Onsager's lower bound for Xe⁶⁺

Xe⁶⁺ (cadmium-like xenon) has 48 electrons and a fixed nucleus, with H = Σᵢ(−½∇ᵢ² − 54/rᵢ) + W (continuum, nonrelativistic, atomic units), where W sums 1/rᵢⱼ over 1128 pairs. Bound its lowest energy E by replacing W with a one-electron potential.

Bounds are rounded outwards (lower ones down, upper ones up). Gaps and percentages come from the printed numbers.

The Hartree–Fock determinant [Kr] 4d¹⁰ 5s² ¹S gives E ≤ −7224. Its repulsion, 2563, is a spherical Hartree energy of 2740 less X = 177 for exchange and self-interaction. Dropping W leaves hydrogenic shells with 2, 8, 18 and 20 electrons, so E ≥ −54²(2/2 + 8/8 + 18/18 + 20/32) ≥ −10571.

Smear each electron into a unit cloud ∝ exp(−|x − xᵢ|²/s²). By Newton's theorem two clouds repel by at most 1/rᵢⱼ, and the 48 clouds minus any screening charge σ have positive Coulomb energy, a square that we drop. If σ is a sum of Gaussians with charges q and radii a,

W ≥ Σᵢu(rᵢ) − D,  u(r) = Σq erf(r/√(a² + s²))/r − 1/(√(2π)s),  D = ΣΣqq′/√(π(a² + a′²)).

The electrons are now independent, so E is at least the sum of the 48 lowest levels of −½∇² − 54/r + u, less D. One Gaussian, with q = 37.8, a = 0.24 and s = 0.077, makes u = 37.8 erf(r/√0.063529)/r − 1/(0.077√(2π)) and D = 37.8²/(0.24√(2π)) ≤ 2375.11. Sturm counts bound the levels from below, per electron: 1s² −1294.87, 2s² −212.31, 2p⁶ −209.10, 3s² −46.68, 3p⁶ −42.61, 3d¹⁰ −33.21, 4s² −21.14, 4p⁶ −19.67, 4d¹⁰ −16.82, 5s² −13.88, so E ≥ −5306.34 − 2375.11 ≥ −7682.

Mean radii run from 0.028 to 1.7, so let each electron take, at each r, the allowed s that makes u largest. Each row refits the parameters (the first four rows start from the later ones), and its gap is measured from −7224.

Gaussians in σ | total charge | allowed widths | E ≥ | gap | gap/X | seconds
1 | 37.8 | 0.077 | −7682 | 458 | 2.59 | 0.5
5 | 47.85 | 0.066 | −7557 | 333 | 1.88 | 0.6
5 | 47.8 | 0.04, 0.13 | −7451 | 227 | 1.28 | 0.9
5 | 47.86 | 0.033, 0.079, 0.22 | −7419 | 195 | 1.10 | 0.8
1 | 36.8 | all | −7581 | 357 | 2.02 | 0.4
2 | 44.9 | all | −7417 | 193 | 1.09 | 0.5
3 | 47.1 | all | −7394 | 170 | 0.960 | 1
4 | 47.5 | all | −7392 | 168 | 0.949 | 2
5 | 48 | all | −7391 | 167 | 0.944 | 2

Of the first row's gap, more Gaussians alone remove 27%, free widths alone 22%, and both 64%.

With the single width 0.066, (q, a) = (0.95, 0.069), (5.7, 0.09), (17.3, 0.21), (18.3, 0.63), (5.6, 1.1) gives D ≤ 2546.80 and, per electron, the lower bounds 1s² −1270.72, 2s² −201.67, 2p⁶ −195.30, 3s² −46.02, 3p⁶ −41.83, 3d¹⁰ −32.32, 4s² −14.61, 4p⁶ −13.07, 4d¹⁰ −10.15, 5s² −8.72, so E ≥ −5009.38 − 2546.80 ≥ −7557.

The last row's (q, a) = (1.7, 0.027), (5.8, 0.079), (15.8, 0.21), (18.9, 0.59), (5.8, 1.2) gives D ≤ 2702.28 (the unrounded sum of self-energies near 42.7, 170, 474, 242, 11.2 and cross terms near 133, 143, 61.4, 9.27, 461, 208, 31.6, 538, 84.9, 92.5). At a few radii, with one term for each Gaussian and the smeared electron's self-energy last, adding the terms as rounded:

r | best s | u(r) | screened charge 54 − ru
0.03 | 0.023 | 44 + 76 + 84 + 36 + 5 − 17 = 228 | 47.2
0.1 | 0.045 | 16.9 + 51.0 + 77.4 + 35.7 + 5.4 − 8.9 = 177.5 | 36.3
0.3 | 0.10 | 5.7 + 19.3 + 49.1 + 32.9 + 5.3 − 4.0 = 108.3 | 21.5
1 | 0.34 | 1.70 + 5.80 + 15.79 + 18.19 + 4.31 − 1.17 = 44.62 | 9.4
3 | 1.3 | 0.57 + 1.93 + 5.26 + 6.28 + 1.90 − 0.31 = 15.63 | 7.1

Its lowest levels, beside those of the bare nucleus:

subshell | electrons | −54²/2n² | level ≥ | running sum
1s | 2 | −1458 | −1229.19 | −2458.38
2s | 2 | −365 | −191.87 | −2842.12
2p | 6 | −365 | −181.82 | −3933.04
3s | 2 | −162 | −42.72 | −4018.48
3p | 6 | −162 | −38.29 | −4248.22
3d | 10 | −162 | −29.81 | −4546.32
4s | 2 | −91.1 | −10.58 | −4567.48
4p | 6 | −91.1 | −8.94 | −4621.12
4d | 10 | −91.1 | −6.04 | −4681.52
5s | 2 | −58.3 | −3.59 | −4688.70

So E ≥ −4688.70 − 2702.28 ≥ −7391, and the gap of 167 is 2.3% of the upper bound's size and 6.5% of the repulsion. Deleting each Gaussian in turn, without refitting, costs 43, 235, 674, 301 and 12.

Evaluating each step in the determinant splits the gap (uncertified):

source | first row | last row
smearing | 192 | 73
square: clouds about their mean | 138 | 92
square: that mean minus σ | 110 | 1
the rest: orbital relaxation, mesh and rounding | 18 | 1

The hole energy, u minus the potential of σ, stands in for exchange. Per electron:

orbital | ⟨r⟩ | s there | exchange | hole energy | ratio
1s | 0.028 | 0.022 | −18.7 | −28.5 | 1.5
2s | 0.12 | 0.051 | −7.40 | −13.0 | 1.8
2p | 0.10 | 0.045 | −7.30 | −14.4 | 2.0
3s | 0.32 | 0.11 | −3.48 | −6.27 | 1.8
3p | 0.31 | 0.11 | −3.33 | −6.53 | 2.0
3d | 0.28 | 0.097 | −3.10 | −6.78 | 2.2
4s | 0.74 | 0.25 | −1.56 | −2.87 | 1.8
4p | 0.78 | 0.26 | −1.40 | −2.79 | 2.0
4d | 0.86 | 0.29 | −1.08 | −2.51 | 2.3
5s | 1.7 | 0.65 | −0.378 | −1.06 | 2.8

Summed over the determinant's electrons, hole energies overshoot exchange by 20, 54, 62, 25 and 1.4 in shells n = 1, 2, 3, 4 and 5. The gap is 52 times the 5s orbital's binding energy, 3.19, far too coarse for ionization energies.